A parabolic quantum dot with Rashba coupling and an exchange field

An electron in the continuum plane has H = ½π² + ½r² + ½(σ_xπ_y − σ_yπ_x) + σ_z, with π = p, Pauli matrices σ and ħ = m = e = 1. Enclose E, the second level with J = L_z + σ_z/2 = −3/2.

Bounds, including intermediate ones, are rounded outwards (lower ones down, upper ones up). Relative gaps and percentages come from the printed numbers.

With n₊ and n₋ circular quanta, L_z = n₊ − n₋ and the energy is 1 + n₊ + n₋ + σ_z. The coupling raises n₊ while turning ↑ to ↓, with the squared element 0.25(n₊ + 1), and raises n₋ while turning ↓ to ↑, with 0.25(n₋ + 1). The sector is a chain with energies aᵢ and bonds bᵢ from i to i + 1:
i | n₊, n₋, spin | aᵢ | bᵢ²
0 | 0, 1, ↓ | 1 | 0.5
1 | 0, 2, ↑ | 4 | 0.25
2 | 1, 2, ↓ | 3 | 0.75
3 | 1, 3, ↑ | 6 | 0.5
4 | 2, 3, ↓ | 5 | 1
5 | 2, 4, ↑ | 8 | 0.75
6 | 3, 4, ↓ | 7 | 1.25
7 | 3, 5, ↑ | 10 | 1
8 | 4, 5, ↓ | 9 | 1.5
9 | 4, 6, ↑ | 12 | 1.25

Cutting the chain gives upper bounds. For lower bounds, Cauchy–Schwarz trades each bond b of the tail for shifts −w and −b²/w of its two sites. If the tail then stays above ε, there are at most as many levels below ε as negative pivots dᵢ = aᵢ − ε − bᵢ²/dᵢ₊₁.

Keep 4 sites, with w alternating between 0.23 and 0.2 from b₃ on. Site 4 becomes 5 − 0.2 − 0.5/0.23 ≥ 2.626, and site 5 becomes 8 − 0.23 − 1/0.2 ≥ 2.770. Every two sites these rise by 0.91 and 0.75. At ε = 2.614:
  d₃ = 3.386 − 0.23 ≈ 3.156
  d₂ = 0.386 − 0.75/3.156 ≈ 0.14836
  d₁ = 1.386 − 0.25/0.14836 ≈ −0.2991
  d₀ = −1.614 + 0.5/0.2991 ≈ 0.058
With one negative pivot, E ≥ 2.614. The plain cut at ε = 2.629 has
  d₃ = 3.371
  d₂ = 0.371 − 0.75/3.371 ≈ 0.148514
  d₁ = 1.371 − 0.25/0.148514 ≈ −0.3123
  d₀ = −1.629 + 0.5/0.3123 ≈ −0.028
With two negative pivots, E ≤ 2.629.

Keep 8 sites, with w = 0.17 from b₇ on. Site 8 becomes 9 − 0.17 − 1/0.17 ≥ 2.947647058, and site 9 becomes 12 − 0.17 − 1.5/0.17 ≥ 3.006470588. Every two sites these rise by 0.53 and 0.53. At ε = 2.614919776:
  d₇ = 7.385080224 − 0.17 ≈ 7.215080224
  d₆ = 4.385080224 − 1.25/7.215080224 ≈ 4.2118319771
  d₅ = 5.385080224 − 0.75/4.2118319771 ≈ 5.207010442471
  d₄ = 2.385080224 − 1/5.207010442471 ≈ 2.1930314445615
  d₃ = 3.385080224 − 0.5/2.1930314445615 ≈ 3.1570853171144
  d₂ = 0.385080224 − 0.75/3.1570853171144 ≈ 0.14751933328403
  d₁ = 1.385080224 − 0.25/0.14751933328403 ≈ −0.309612901535
  d₀ = −1.614919776 + 0.5/0.309612901535 ≈ 0.0000000078
With one negative pivot, E ≥ 2.614919776. The plain cut at ε = 2.614919818 has
  d₇ = 7.385080182
  d₆ = 4.385080182 − 1.25/7.38508018 ≈ 4.215820002
  d₅ = 5.385080182 − 0.75/4.215820002 ≈ 5.2071788485
  d₄ = 2.385080182 − 1/5.2071788485 ≈ 2.19303761364
  d₃ = 3.385080182 − 0.5/2.19303761364 ≈ 3.15708591647
  d₂ = 0.385080182 − 0.75/3.15708591647 ≈ 0.1475193363837
  d₁ = 1.385080182 − 0.25/0.1475193363837 ≈ −0.30961290793
  d₀ = −1.614919818 + 0.5/0.30961290793 ≈ −0.000000068
With two negative pivots, E ≤ 2.614919818.

In exact arithmetic, with gaps relative to the oscillator energy 1:
sites | first w | lower | upper | relative gap | seconds
2 | 1.3 | 2.4 | 4.2 | 1.8 | 0.04
3 | 0.24 | 2.61 | 2.83 | 0.22 | 0.04
4 | 0.23 | 2.614 | 2.629 | 0.015 | 0.04
5 | 0.2 | 2.6148 | 2.6161 | 0.0013 | 0.04
6 | 0.18 | 2.614919 | 2.614962 | 4.3e-5 | 0.05
8 | 0.17 | 2.614919776 | 2.614919818 | 4.2e-8 | 0.05

The eigenstate's weights on sites 0 to 7 are about 0.0140, 0.0733, 0.8424, 0.0634, 0.0066, 2.4e-4, 1.0e-5 and 2.5e-7 (uncertified). They give ⟨σ_z⟩ ≈ −0.726. Second-order perturbation theory from site 2 gives 3 − 0.25/1 − 0.75/3 ≈ 2.500, which is below the best lower bound by 11% of 1.

The lowest level at six values of J:
J | without the coupling | lower | upper
3/2 | 2 | 1.56994 | 1.56995
1/2 | 1 | 0.72231 | 0.72232
−1/2 | 0 | −0.08451 | −0.08450
−3/2 | 1 | 0.83554 | 0.83555
−5/2 | 2 | 1.75948 | 1.75949
−7/2 | 3 | 2.68677 | 2.68678
Of these, J = −1/2 is the lowest. Any other J has n₊ ≥ 2 or n₋ ≥ 4, so its quanta carry at least 2. Completing squares with a share 0.35 of that energy absorbs the coupling, and leaves at least 1 + 0.65·2 + min(1 − 0.25/0.35, −1 − 0.25/0.35) ≥ 0.585, so J = −1/2 is the ground state.